N-representability conditions beyond T1 and T2: 8 electrons in 7 orbitals of the cyanate ion

The cyanate ion (CNO⁻, SMILES N#C[O-]). It lies along z. Bond lengths in Å: N–C 1.17; C–O 1.21. We keep 8 electrons in 7 atom-centred combinations of RHF/6-31G* orbitals, and freeze the other 14. They are 1 = sp(C→O), 2 = sp(O→C), 3 = sp(O), 4 = px(N), 5 = px(C), 6 = py(N), 7 = py(C).

H = Σ h_pq E_pq + ½ Σ (pq|rs)(E_pq E_rs − δ_qr E_ps), where E_pq = a_p†a_q + b_p†b_q, and a and b annihilate up and down electrons. Our bounds are for this finite model, defined by these rounded integrals, with h_pq = h_qp, (pq|rs) = (qp|rs) = (rs|pq) and all others zero. Repulsion integrals under 2 were replaced by their mean field. All energies are in millihartree.
h11 = −3273, h22 = −3861, h33 = −3482, h44 = −2653, h55 = −2973, h66 = −2653, h77 = −2973, h12 = −743, h13 = −37, h23 = −321, h45 = −105, h67 = −105
(11|11) = 808, (11|22) = 623, (11|33) = 414, (11|44) = 330, (11|55) = 613, (11|66) = 330, (11|77) = 613, (22|22) = 1142, (22|33) = 701, (22|44) = 264, (22|55) = 472, (22|66) = 264, (22|77) = 472, (33|33) = 862, (33|44) = 216, (33|55) = 362, (33|66) = 216, (33|77) = 362, (44|44) = 694, (44|55) = 377, (44|66) = 624, (44|77) = 366, (55|55) = 615, (55|66) = 366, (55|77) = 554, (66|66) = 694, (66|77) = 377, (77|77) = 615
(12|12) = 19, (13|13) = 25, (14|14) = 2, (15|15) = 69, (16|16) = 2, (17|17) = 69, (23|23) = 28, (24|24) = 4, (25|25) = 7, (26|26) = 4, (27|27) = 7, (34|34) = 5, (35|35) = 18, (36|36) = 5, (37|37) = 18, (45|45) = 10, (46|46) = 35, (47|47) = 2, (56|56) = 2, (57|57) = 30, (67|67) = 10
(11|12) = 42, (11|13) = −80, (11|23) = 23, (11|45) = −22, (11|67) = −22, (22|12) = 9, (22|13) = −12, (22|23) = 51, (22|45) = −45, (22|67) = −45, (33|12) = −26, (33|13) = 57, (33|23) = −22, (33|45) = −40, (33|67) = −40, (44|13) = −24, (44|23) = 10, (55|12) = 10, (55|13) = −53, (55|23) = 20, (55|45) = −4, (55|67) = −5, (66|13) = −24, (66|23) = 10, (77|12) = 10, (77|13) = −53, (77|23) = 20, (77|45) = −5, (77|67) = −4
(12|13) = −11, (12|23) = 4, (13|23) = −12, (14|15) = −8, (14|35) = 2, (15|24) = 4, (15|25) = −4, (15|34) = 3, (15|35) = −16, (16|17) = −8, (16|37) = 2, (17|26) = 4, (17|27) = −4, (17|36) = 3, (17|37) = −16, (23|45) = −2, (23|67) = −2, (24|25) = −5, (24|34) = 2, (24|35) = −4, (25|34) = −3, (25|35) = 6, (26|27) = −5, (26|36) = 2, (26|37) = −4, (27|36) = −3, (27|37) = 6, (34|35) = −9, (36|37) = −9, (45|67) = 7, (46|57) = 5, (47|56) = 2

We want a narrow window on the energy E of the lowest singlet. What should we reach for if even the three-index conditions T1 and T2 aren't enough? The variational 2-RDM (two-electron reduced density matrix) lower bound, or bootstrap, is a semidefinite program. Its unknowns are the one- and two-body moments (expectation values), and it minimizes ⟨H⟩ under conditions that the true state meets. The moments that it finds, the minimizer, need not be those of any state. They can be taken real, and averaged over spin rotations and the changes of orbitals' signs that leave H unchanged. We start with the sum rules ⟨N⟩ = 8, ⟨E_pq N⟩ = 8⟨E_pq⟩ and ⟨S²⟩ = 0, and with ⟨O†O⟩ ≥ 0 for every O that removes two electrons (the P condition), adds two (Q) or moves one (G). Once we have added the three-index conditions, we set a target for the gap. At each step we try several further conditions, and keep the cheapest that meets the target, or else the cheapest that gains at least two thirds as much as the best.

For orbital 1, say, α1 = a1†a1, β1 = b1†b1, α1′ = 1 − α1, n1 = E11, q1 = n1 − 1, S1 is its spin, and s1 projects on single occupation. A configuration lists the number of electrons in each orbital. The upper bound comes from a trial state, here the lowest singlet eigenvector, at −15632.929. Its main configurations, with their weights rounded down, are 1121111 16.6%, 1121120 11.6%, 1122011 11.6%, 0221111 9.5%, 0221120 6.3%, 0222011 6.3%. Numbers are computed in floating point unless they are called proved. Proved bounds are rounded outwards. Unproved energies and gains can be off by 1 in their last digit, as we round them so that they add up. Working uses the printed numbers, an expectation value given without working uses the unrounded moments, and a 0 may be a small number rounded.

P, Q and G give −15637.292, which leaves a gap of 4.363. We show a few of the moments, rounded, in units of 10⁻⁴. We mostly pick ones that differ a lot from the trial state's, or that a test below depends on.
moment | meaning | trial state | minimizer
s4 | px(N) singly occupied | 5591 | 5640
S1·S5 | spin correlation of sp(C→O) and px(C) | 84 | 142
S1·S7 | spin correlation of sp(C→O) and py(C) | 84 | 142
S2·S4 | spin correlation of sp(O→C) and px(N) | 84 | 139
E13 | an electron from sp(O) to sp(C→O) | −53 | −58
E23 | an electron from sp(O) to sp(O→C) | 87 | 99
E54n5 | an electron from px(N) to px(C), times electrons in px(C) | 3275 | 3224
Against the trial state, the minimizer changes the terms of H that move no electrons by −6.24. Among the others, it saves most on moving an electron from sp(O) to sp(O→C) (−0.49), then an electron from sp(O) to sp(C→O) (−0.37), then a pair from sp(C→O) to px(C) (−0.27).

Erdahl's T1 condition is ⟨O†O + OO†⟩ ≥ 0 for any sum O of products of three annihilators. The three-body terms cancel. T2 is like T1, but for products of a creator followed by two annihilators. The negative eigenvalues of the whole T1 matrix, over spin orbitals, add up to −813 in those units, with most weight on products of the orbitals 125 (5%), 127 (5%), 456 (4%) and 467 (4%). Those of T2 add up to −3657, led by 5†47 (2%), 7†56 (2%), 5†45 (2%) and 7†67 (2%).

To find the numbered tests, we scan thousands of simple inequalities at the minimizer, and pick a few that it breaks, favouring short ones with a large estimated gain.

(1) This tests the amplitude for moving an electron from px(N) to px(C) with the T1 operators u = a4b4a5 and v = a4a5b5, writing (u,v) for ⟨u†v + vu†⟩.
(u,u) = ⟨α4β4α5 + α4′β4′α5′⟩ = ⟨1 − α4 − β4 − α5 + α4β4 + α4α5 + β4α5⟩ = 10000 − 6199 − 6199 − 3805 + 3379 + 5 + 2819 = 0
(v,v) = ⟨α4α5β5 + α4′α5′β5′⟩ = ⟨1 − α4 − α5 − β5 + α4α5 + α4β5 + α5β5⟩ = 10000 − 6199 − 3805 − 3805 + 5 + 2819 + 988 = 3
(u,v) = ⟨b5†b4 − b5†b4α4 − b5†b4α5⟩ = 4631 − 3007 − 1612 = 12
For O = u − v, (O,O) = 0 + 3 − 2(12) = −21, which is impossible. The trial state gives 9.6.

T2′ extends T2 by letting each of its two squares add its own single annihilators, on any of the same orbitals, to O.
Adding all of T1, which costs 6958, leaves 1.755. Adding all of T2′ as well, which costs 74781, leaves 0.331.

Step 1. Together they give −15633.260, which leaves a gap of 0.331. We set a target of 0.02.
moment | meaning | trial state | minimizer
q4q7 | excess electrons in px(N) times excess electrons in py(C) | 354 | 369
S4·S7 | spin correlation of px(N) and py(C) | −155 | −160
S5·S6 | spin correlation of px(C) and py(N) | −155 | −160
E13 | an electron from sp(O) to sp(C→O) | −53 | −52
E54E76 | electrons from px(N) to px(C) and from py(N) to py(C) | 7303 | 7284
Against the trial state, the minimizer changes the terms of H that move no electrons by −1.07. Among the others, it saves most on moving two electrons from px(N) and py(N) to px(C) and py(C) (−0.02), then an electron from sp(O) to sp(C→O) (−0.01), then a pair from sp(C→O) to px(C) (−0.01).

We can ask that a few orbitals have a positive reduced density matrix, with only the electron numbers and spins that the other orbitals can complete. Its higher moments are new unknowns, shared with any other condition on those orbitals. Three-positivity is ⟨O†O⟩ ≥ 0 for every O with terms of degree one and three, with the three-body moments as new unknowns.
A condition's cost is its number of Lagrange multipliers: one for an equation or inequality, and r(r + 1)/2 for each spin block with r rows, which makes 3724 for P, Q and G. Its least eigenvalue is that of its matrix at the current minimizer, in the moments' units, with a row for each distinct product of operators. Its gain is the rise in the bound when we add it and solve again. A density matrix has a row for each allowed state. Higher moments are chosen to make the least eigenvalue as large as possible, even where kept conditions share them.
To search for good orbitals for a type and size of condition, we find its least eigenvalue on up to 20 sets, and try those where it is lowest.
condition | cost | least eigenvalue | gain
density matrix of {4,5,6} | 105 | −0.19 | 0.045
density matrix of {1,4,5,6} | 902 | −0.07 | 0.101
density matrix of {1,4,6,7} | 902 | −0.07 | 0.101
density matrix of {2,4,6,7} | 902 | −0.07 | 0.096
three-positivity on {1,4,5,6} | 5732 | −1.6 | 0.072
three-positivity on {1,3,4,5,6} | 21330 | −2.3 | 0.138
three-positivity on {2,4,5,6,7} | 21330 | −4.2 | 0.143
We keep the density matrix of {1,4,5,6}, and the gap falls to 0.230.

Step 2. The unit is now 10⁻⁵.
moment | meaning | trial state | minimizer
q4q6 | excess electrons in px(N) times excess electrons in py(N) | −3593 | −3714
q4q7 | excess electrons in px(N) times excess electrons in py(C) | 3535 | 3654
q5q6 | excess electrons in px(C) times excess electrons in py(N) | 3535 | 3655
E13 | an electron from sp(O) to sp(C→O) | −526 | −527
E23 | an electron from sp(O) to sp(O→C) | 867 | 876

The Brillouin conditions are ⟨[H, E_pq]⟩ = 0, which holds in any eigenstate.
condition | cost | least eigenvalue | gain
Brillouin conditions | 21 | – | 0.001
density matrix of {5,6,7} | 105 | −0.72 | 0.015
density matrix of {1,4,6,7} | 902 | −0.47 | 0.052
density matrix of {1,5,6,7} | 902 | −0.38 | 0.043
density matrix of {2,5,6,7} | 902 | −0.37 | 0.032
three-positivity on {1,4,6,7} | 5732 | −9.8 | 0.031
three-positivity on {1,3,4,6,7} | 21330 | −18 | 0.089
three-positivity on {2,4,5,6,7} | 21330 | −19 | 0.046
We keep three-positivity on {1,3,4,6,7}, and the gap falls to 0.141.

Step 3.
moment | meaning | trial state | minimizer
S1·S6 | spin correlation of sp(C→O) and py(N) | −882 | −899
S1·S7 | spin correlation of sp(C→O) and py(C) | 844 | 859
S2·S7 | spin correlation of sp(O→C) and py(C) | −877 | −892
E13 | an electron from sp(O) to sp(C→O) | −526 | −527
E23 | an electron from sp(O) to sp(O→C) | 867 | 874

condition | cost | least eigenvalue | gain
density matrix of {3,6,7} | 105 | 0.17 | 0.000
density matrix of {1,2,3,5} | 902 | 0 | 0.002
density matrix of {1,2,3,7} | 902 | 0 | 0.001
density matrix of {1,4,6,7} | 902 | 0.06 | 0.028
density matrix of {4,5,6,7} | 902 | −0.27 | 0.025
three-positivity on {1,2,3,5} | 5732 | −0.01 | 0.001
three-positivity on {1,4,5,6,7} | 21330 | −3.8 | 0.023
three-positivity on {2,3,4,5,6} | 21330 | −2.8 | 0.027
We keep the density matrix of {1,4,6,7}, and the gap falls to 0.113.

Step 4.
moment | meaning | trial state | minimizer
q4q6 | excess electrons in px(N) times excess electrons in py(N) | −3593 | −3638
q4q7 | excess electrons in px(N) times excess electrons in py(C) | 3535 | 3577
q5q7 | excess electrons in px(C) times excess electrons in py(C) | −3598 | −3634
E13 | an electron from sp(O) to sp(C→O) | −526 | −528
E23 | an electron from sp(O) to sp(O→C) | 867 | 874
Against the trial state, the minimizer changes the terms of H that move no electrons by −0.157. Among the others, it saves most on moving an electron from sp(O) to sp(C→O) (−0.050), then an electron from sp(O) to sp(O→C) (−0.048), then a pair from sp(C→O) to px(C) (−0.016).

condition | cost | least eigenvalue | gain
density matrix of {1,2,3} | 105 | 0 | 0.001
density matrix of {1,2,3,4} | 902 | 0 | 0.001
density matrix of {1,2,3,6} | 902 | 0 | 0.001
density matrix of {1,2,3,7} | 902 | 0 | 0.001
three-positivity on {1,2,3,5} | 5732 | −0.02 | 0.000
three-positivity on {2,3,4,5,6} | 21330 | −3.0 | 0.029
three-positivity on {3,4,5,6,7} | 21330 | −2.2 | 0.006
We keep three-positivity on {2,3,4,5,6}, and the gap falls to 0.084.

We stop here, at our limit of four steps.

These four additions cost 44464, and fall short of the target. Leaving out each addition in turn would lose 0.016, 0.043, 0.030 and 0.029. With our additions but without T2′, the gap would be 0.722.

For the conditions that we kept, the Lagrange multipliers write H as a constant plus terms with nonnegative expectation values (a sum-of-squares certificate, too long to print). Rounding them and the trial state, checking in exact arithmetic and rounding the result outwards proves −15633.014 ≤ E ≤ −15632.929.
Evaluating the certificate in the trial state shows where the remaining gap is, rounded so as to add up: 0.003 in P, 0.001 in Q, 0.003 in G, 0.040 in all of T2′, 0.007 in the density matrix of {1,4,5,6}, 0.006 in three-positivity on {1,3,4,6,7}, 0.005 in the density matrix of {1,4,6,7} and 0.019 in three-positivity on {2,3,4,5,6}. The other condition has under 0.001.